Three bosons around a charge 6 in a plasma of screening length 25/3

In atomic units and in the continuum, three bosons around a fixed nucleus have H = Σ (pᵢ²/2 − 6y(rᵢ)) + Σ y(rᵢⱼ), with y = e^(−0.12r)/r and three pairs. Bound the lowest energy E.

Final and intermediate bounds are rounded outwards (lower ones down, upper ones up). Gaps come from the printed bounds.

1. Hulthén's potential. The s levels of Hulthén's −6δ/(e^(δr) − 1) are −(6/k − kδ/2)₊²/2, for k = 1, 2, …. The same formula with k > ℓ bounds the others, as lowering the centrifugal 1/r² to δ²/(4 sinh²(δr/2)) keeps it solvable. With δ = 0.12 that potential lies below −6y, so without repulsion E ≥ −3·5.94²/2 ≥ −52.93.
δ = 0.24 fits better: with x = 0.12r, y exceeds δ/(e^(δr) − 1) by 0.12e^(−x)(1/x − 1/sinh x) ≤ 0.12x·e^(−x)/6 < 0.12/16. That costs at most 0.045 a particle, and E ≥ −3·(5.88²/2 + 0.045) ≥ −52.00.

2. Bazley's projection. That potential's ground state is (e^(−5.88r) − e^(−6.12r))/r, at −17.2872, and everything else lies at least 13.4784 higher. In it
⟨e^(0.12r)⟩ = (1/11.64 − 2/11.88 + 1/12.12)/(1/11.76 − 2/12 + 1/12.24) ≤ 1.031,
⟨r·e^(0.12r)⟩ = (1/11.64² − 2/11.88² + 1/12.12²)/(1/11.76 − 2/12 + 1/12.24) ≤ 0.2604.
As 1/y(r₁₂) ≤ (r₁ + r₂)e^(0.12(r₁ + r₂)), Cauchy–Schwarz makes y(r₁₂) at least 1/(2·1.031·0.2604) ≥ 1.862 times the projector on two such orbitals. With n particles in the orbital, the extra energy is at least 3·1.862 (n = 3), 1.862 + 13.4784 (n = 2), 2·13.4784 (n = 1) or 3·13.4784 (n = 0). So E ≥ −52.00 + 3·1.862 ≥ −46.42.

3. Trial states. In e^(−6r), ⟨y(r)⟩ = 4·6³/12.12² ≥ 5.88177. The distance u = r₁₂ has the density (108u² + 1296u³ + 5184u⁴)e^(−12u), so ⟨y(r₁₂)⟩ = 6³/(2·12.12²) + 2·6⁴/12.12³ + 4·6⁵/12.12⁴ ≤ 3.6326. Hence E ≤ 3·(6²/2 − 6·5.88177) + 3·3.6326 ≤ −40.97.
In e^(−5.4r), ⟨y(r)⟩ = 4·5.4³/10.92² ≥ 5.28197 and ⟨y(r₁₂)⟩ = 5.4³/(2·10.92²) + 2·5.4⁴/10.92³ + 4·5.4⁵/10.92⁴ ≤ 3.2579. Hence E ≤ 3·(5.4²/2 − 6·5.28197) + 3·3.2579 ≤ −41.56.

Result: −46.42 ≤ E ≤ −41.56. Relative to the trial state's total binding, 41.56, the gaps are 27.4% (δ = 0.12), 25.1% (δ = 0.24) and 11.7% (Bazley). With one particle fewer the energy is at least −2·(17.2872 + 0.045) + 1.862 ≥ −32.81, so the last one is bound by at least 8.75.

Second case. Three bosons around a fixed nucleus have H = Σ (pᵢ²/2 − 6y(rᵢ)) + Σ y(rᵢⱼ), with y = e^(−0.3r)/r and three pairs.

1. Hulthén's potential. With δ = 0.3 that potential lies below −6y, so without repulsion E ≥ −3·5.85²/2 ≥ −51.34.
δ = 0.6 fits better: with x = 0.3r, y exceeds δ/(e^(δr) − 1) by 0.3e^(−x)(1/x − 1/sinh x) ≤ 0.3x·e^(−x)/6 < 0.3/16. That costs at most 0.113 a particle, and E ≥ −3·(5.7²/2 + 0.113) ≥ −49.08.

2. Bazley's projection. That potential's ground state is (e^(−5.7r) − e^(−6.3r))/r, at −16.245, and everything else lies at least 13.365 higher. In it
⟨e^(0.3r)⟩ = (1/11.1 − 2/11.7 + 1/12.3)/(1/11.4 − 2/12 + 1/12.6) ≤ 1.080,
⟨r·e^(0.3r)⟩ = (1/11.1² − 2/11.7² + 1/12.3²)/(1/11.4 − 2/12 + 1/12.6) ≤ 0.2772.
As 1/y(r₁₂) ≤ (r₁ + r₂)e^(0.3(r₁ + r₂)), Cauchy–Schwarz makes y(r₁₂) at least 1/(2·1.080·0.2772) ≥ 1.670 times the projector on two such orbitals. With n particles in the orbital, the extra energy is at least 3·1.670 (n = 3), 1.670 + 13.365 (n = 2), 2·13.365 (n = 1) or 3·13.365 (n = 0). So E ≥ −49.08 + 3·1.670 = −44.07.

3. Trial states. In e^(−6r), ⟨y(r)⟩ = 4·6³/12.3² ≥ 5.71088. The distance u = r₁₂ has the density (108u² + 1296u³ + 5184u⁴)e^(−12u), so ⟨y(r₁₂)⟩ = 6³/(2·12.3²) + 2·6⁴/12.3³ + 4·6⁵/12.3⁴ ≤ 3.4657. Hence E ≤ 3·(6²/2 − 6·5.71088) + 3·3.4657 ≤ −38.39.
In e^(−5.4r), ⟨y(r)⟩ = 4·5.4³/11.1² ≥ 5.11205 and ⟨y(r₁₂)⟩ = 5.4³/(2·11.1²) + 2·5.4⁴/11.1³ + 4·5.4⁵/11.1⁴ ≤ 3.0924. Hence E ≤ 3·(5.4²/2 − 6·5.11205) + 3·3.0924 ≤ −38.99.

Result: −44.07 ≤ E ≤ −38.99. Relative to the trial state's total binding, 38.99, the gaps are 31.7% (δ = 0.3), 25.9% (δ = 0.6) and 13.0% (Bazley). With one particle fewer the energy is at least −2·(16.245 + 0.113) + 1.670 ≥ −31.05, so the last one is bound by at least 7.94.

Third case. Three bosons around a fixed nucleus have H = Σ (pᵢ²/2 − 6y(rᵢ)) + Σ y(rᵢⱼ), with y = e^(−0.6r)/r and three pairs.

1. Hulthén's potential. With δ = 0.6 that potential lies below −6y, so without repulsion E ≥ −3·5.7²/2 ≥ −48.74.
δ = 1.2 fits better: with x = 0.6r, y exceeds δ/(e^(δr) − 1) by 0.6e^(−x)(1/x − 1/sinh x) ≤ 0.6x·e^(−x)/6 < 0.6/16. That costs at most 0.225 a particle, and E ≥ −3·(5.4²/2 + 0.225) ≥ −44.42.

2. Bazley's projection. That potential's ground state is (e^(−5.4r) − e^(−6.6r))/r, at −14.58, and everything else lies at least 12.96 higher. In it
⟨e^(0.6r)⟩ = (1/10.2 − 2/11.4 + 1/12.6)/(1/10.8 − 2/12 + 1/13.2) ≤ 1.168,
⟨r·e^(0.6r)⟩ = (1/10.2² − 2/11.4² + 1/12.6²)/(1/10.8 − 2/12 + 1/13.2) ≤ 0.3096.
As 1/y(r₁₂) ≤ (r₁ + r₂)e^(0.6(r₁ + r₂)), Cauchy–Schwarz makes y(r₁₂) at least 1/(2·1.168·0.3096) ≥ 1.382 times the projector on two such orbitals. With n particles in the orbital, the extra energy is at least 3·1.382 (n = 3), 1.382 + 12.96 (n = 2), 2·12.96 (n = 1) or 3·12.96 (n = 0). So E ≥ −44.42 + 3·1.382 ≥ −40.28.

3. Trial states. In e^(−6r), ⟨y(r)⟩ = 4·6³/12.6² ≥ 5.44217. The distance u = r₁₂ has the density (108u² + 1296u³ + 5184u⁴)e^(−12u), so ⟨y(r₁₂)⟩ = 6³/(2·12.6²) + 2·6⁴/12.6³ + 4·6⁵/12.6⁴ ≤ 3.2101. Hence E ≤ 3·(6²/2 − 6·5.44217) + 3·3.2101 ≤ −34.32.
In e^(−5.3r), ⟨y(r)⟩ = 4·5.3³/11.2² ≥ 4.74735 and ⟨y(r₁₂)⟩ = 5.3³/(2·11.2²) + 2·5.3⁴/11.2³ + 4·5.3⁵/11.2⁴ ≤ 2.7798. Hence E ≤ 3·(5.3²/2 − 6·4.74735) + 3·2.7798 ≤ −34.97.

Result: −40.28 ≤ E ≤ −34.97. Relative to the trial state's total binding, 34.97, the gaps are 39.4% (δ = 0.6), 27.0% (δ = 1.2) and 15.2% (Bazley). With one particle fewer the energy is at least −2·(14.58 + 0.225) + 1.382 ≥ −28.23, so the last one is bound by at least 6.74.